Five spins coupled to one boson mode

X and Z are Pauli matrices, a string is a product of them, and a annihilates a boson. Enclose the lowest eigenvalue E₀ of
  (a) H = −Z₁Z₂ − Z₂Z₄ − X₁ − 2X₂ − 3X₃ − 2X₄ − 2X₅ + a†a + (a + a†)(2Z₁ + Z₂ + 2Z₃ + Z₅)
  (b) H = Z₁Z₂ + Z₂Z₄ − 4X₁ − 3X₂ − 3X₃ − 3X₄ − 2X₅ + a†a + (a + a†)(Z₁ + 2Z₂ + Z₃ + Z₅)
  (c) H = Z₁Z₂ − Z₂Z₄ − 4X₁ − 2X₂ − 2X₃ − 3X₄ − 4X₅ + a†a + (a + a†)(Z₁ + Z₂ + Z₃ + 2Z₅)

Bounds are rounded outwards (lower ones down, upper ones up). Percentages come from the rounded numbers as printed.

(a) A mode of frequency ω that couples to a spin operator Q has ωa†a + (a + a†)Q = ω(a + Q/ω)†(a + Q/ω) − Q²/ω. The first term is nonnegative, and is dropped. Here Q²/ω is
  (2Z₁ + Z₂ + 2Z₃ + Z₅)²/1 = 10 + 4Z₁Z₂ + 8Z₁Z₃ + 4Z₁Z₅ + 4Z₂Z₃ + 2Z₂Z₅ + 4Z₃Z₅, for a
so H ≥ −10 + K, with K = −5Z₁Z₂ − Z₂Z₄ − X₁ − 2X₂ − 3X₃ − 2X₄ − 2X₅ − 8Z₁Z₃ − 4Z₁Z₅ − 4Z₂Z₃ − 2Z₂Z₅ − 4Z₃Z₅. On any set of mutually anticommuting strings P, Σ⟨P⟩² ≤ 1, because the operator Σ⟨P⟩P has the mean Σ⟨P⟩² and squares to that same number. These inequalities can be added with weights. The weighted sets
  3 × {Z₁Z₂, X₁}
  2 × {Z₁Z₂, X₂}
  8 × {X₃, Z₁Z₃}
  4 × {X₂, Z₂Z₃}
  2 × {Z₂Z₄, X₄}
  4 × {X₅, Z₁Z₅}
  1 × {X₂, Z₂Z₅}
  1 × {X₅, Z₂Z₅}
  2 × {X₃, Z₃Z₅}
  2 × {X₅, Z₃Z₅}
add up to 5⟨Z₁Z₂⟩² + 2⟨Z₂Z₄⟩² + 3⟨X₁⟩² + 7⟨X₂⟩² + 10⟨X₃⟩² + 2⟨X₄⟩² + 7⟨X₅⟩² + 8⟨Z₁Z₃⟩² + 4⟨Z₁Z₅⟩² + 4⟨Z₂Z₃⟩² + 2⟨Z₂Z₅⟩² + 4⟨Z₃Z₅⟩² ≤ 29. By Cauchy–Schwarz, with each squared coupling divided by its coefficient in that sum,
  ⟨K⟩² ≤ 29·(25/5 + 1/2 + 1/3 + 4/7 + 9/10 + 4/2 + 4/7 + 64/8 + 16/4 + 16/4 + 4/2 + 16/4) = 97063/105,
so E₀ ≥ −40.4042.

For an upper bound, give the spins (⟨Z⟩, ⟨X⟩) = (1, 0), (0.96, 0.28), (1, 0), (0.28, 0.96), (0.96, 0.28), so that ⟨Q⟩ is 5.92 for a. A coherent state with a = −⟨Q⟩/ω adds −⟨Q⟩²/ω, and ⟨H⟩ = −0.96 − 0.96·0.28 − 2·0.28 − 2·0.96 − 2·0.28 − 35.0464 = −39.3152.

Hence −40.4042 ≤ E₀ ≤ −39.3152, a gap of 2.8% of the trial energy's depth below the mean over all spin states with no bosons (at 0). Numerically (uncertified) E₀ ≈ −39.7620, so the lower bound has 59% of the slack.

(b) Here Q²/ω is
  (Z₁ + 2Z₂ + Z₃ + Z₅)²/1 = 7 + 4Z₁Z₂ + 2Z₁Z₃ + 2Z₁Z₅ + 4Z₂Z₃ + 4Z₂Z₅ + 2Z₃Z₅, for a
so H ≥ −7 + K, with K = −3Z₁Z₂ + Z₂Z₄ − 4X₁ − 3X₂ − 3X₃ − 3X₄ − 2X₅ − 2Z₁Z₃ − 2Z₁Z₅ − 4Z₂Z₃ − 4Z₂Z₅ − 2Z₃Z₅. The weighted sets
  4 × {Z₁Z₂, X₁}
  3 × {X₁, Z₁Z₃}
  3 × {X₂, Z₂Z₃}
  3 × {X₃, Z₂Z₃}
  4 × {Z₂Z₄, X₄}
  1 × {X₁, Z₁Z₅}
  2 × {X₅, Z₁Z₅}
  4 × {X₂, Z₂Z₅}
  2 × {X₅, Z₂Z₅}
  3 × {X₃, Z₃Z₅}
add up to 4⟨Z₁Z₂⟩² + 4⟨Z₂Z₄⟩² + 8⟨X₁⟩² + 7⟨X₂⟩² + 6⟨X₃⟩² + 4⟨X₄⟩² + 4⟨X₅⟩² + 3⟨Z₁Z₃⟩² + 3⟨Z₁Z₅⟩² + 6⟨Z₂Z₃⟩² + 6⟨Z₂Z₅⟩² + 3⟨Z₃Z₅⟩² ≤ 29. By Cauchy–Schwarz,
  ⟨K⟩² ≤ 29·(9/4 + 1/4 + 16/8 + 9/7 + 9/6 + 9/4 + 4/4 + 4/3 + 4/3 + 16/6 + 16/6 + 4/3) = 48401/84,
so E₀ ≥ −31.0043.

For an upper bound, give the spins (⟨Z⟩, ⟨X⟩) = (0.96, 0.28), (0.96, 0.28), (0.96, 0.28), (−0.28, 0.96), (0.96, 0.28), so that ⟨Q⟩ is 4.8 for a. Then ⟨H⟩ = 0.96·0.96 + 0.96·(−0.28) − 4·0.28 − 3·0.28 − 3·0.28 − 3·0.96 − 2·0.28 − 23.04 = −28.6272.

Hence −31.0043 ≤ E₀ ≤ −28.6272, a gap of 8.3% of the trial energy's depth below the mean over all spin states with no bosons (at 0). Numerically E₀ ≈ −28.9305, so the lower bound has 87% of the slack.

(c) Here Q²/ω is
  (Z₁ + Z₂ + Z₃ + 2Z₅)²/1 = 7 + 2Z₁Z₂ + 2Z₁Z₃ + 4Z₁Z₅ + 2Z₂Z₃ + 4Z₂Z₅ + 4Z₃Z₅, for a
so H ≥ −7 + K, with K = −Z₁Z₂ − Z₂Z₄ − 4X₁ − 2X₂ − 2X₃ − 3X₄ − 4X₅ − 2Z₁Z₃ − 4Z₁Z₅ − 2Z₂Z₃ − 4Z₂Z₅ − 4Z₃Z₅. The weighted sets
  2 × {Z₁Z₂, X₁}
  4 × {X₁, Z₁Z₃}
  4 × {X₂, Z₂Z₃}
  5 × {Z₂Z₄, X₄}
  5 × {X₁, Z₁Z₅}
  3 × {X₅, Z₁Z₅}
  2 × {X₂, Z₂Z₅}
  6 × {X₅, Z₂Z₅}
  6 × {X₃, Z₃Z₅}
  2 × {X₅, Z₃Z₅}
add up to 2⟨Z₁Z₂⟩² + 5⟨Z₂Z₄⟩² + 11⟨X₁⟩² + 6⟨X₂⟩² + 6⟨X₃⟩² + 5⟨X₄⟩² + 11⟨X₅⟩² + 4⟨Z₁Z₃⟩² + 8⟨Z₁Z₅⟩² + 4⟨Z₂Z₃⟩² + 8⟨Z₂Z₅⟩² + 8⟨Z₃Z₅⟩² ≤ 39. By Cauchy–Schwarz,
  ⟨K⟩² ≤ 39·(1/2 + 1/5 + 16/11 + 4/6 + 4/6 + 9/5 + 16/11 + 4/4 + 16/8 + 4/4 + 16/8 + 16/8) = 12649/22,
so E₀ ≥ −30.9783.

For an upper bound, give the spins (⟨Z⟩, ⟨X⟩) = (0.96, 0.28), (0.96, 0.28), (0.96, 0.28), (0.28, 0.96), (0.96, 0.28), so that ⟨Q⟩ is 4.8 for a. Then ⟨H⟩ = 0.96·0.96 − 0.96·0.28 − 4·0.28 − 2·0.28 − 2·0.28 − 3·0.96 − 4·0.28 − 23.04 = −28.6272.

Hence −30.9783 ≤ E₀ ≤ −28.6272, a gap of 8.2% of the trial energy's depth below the mean over all spin states with no bosons (at 0). Numerically E₀ ≈ −28.8653, so the lower bound has 90% of the slack.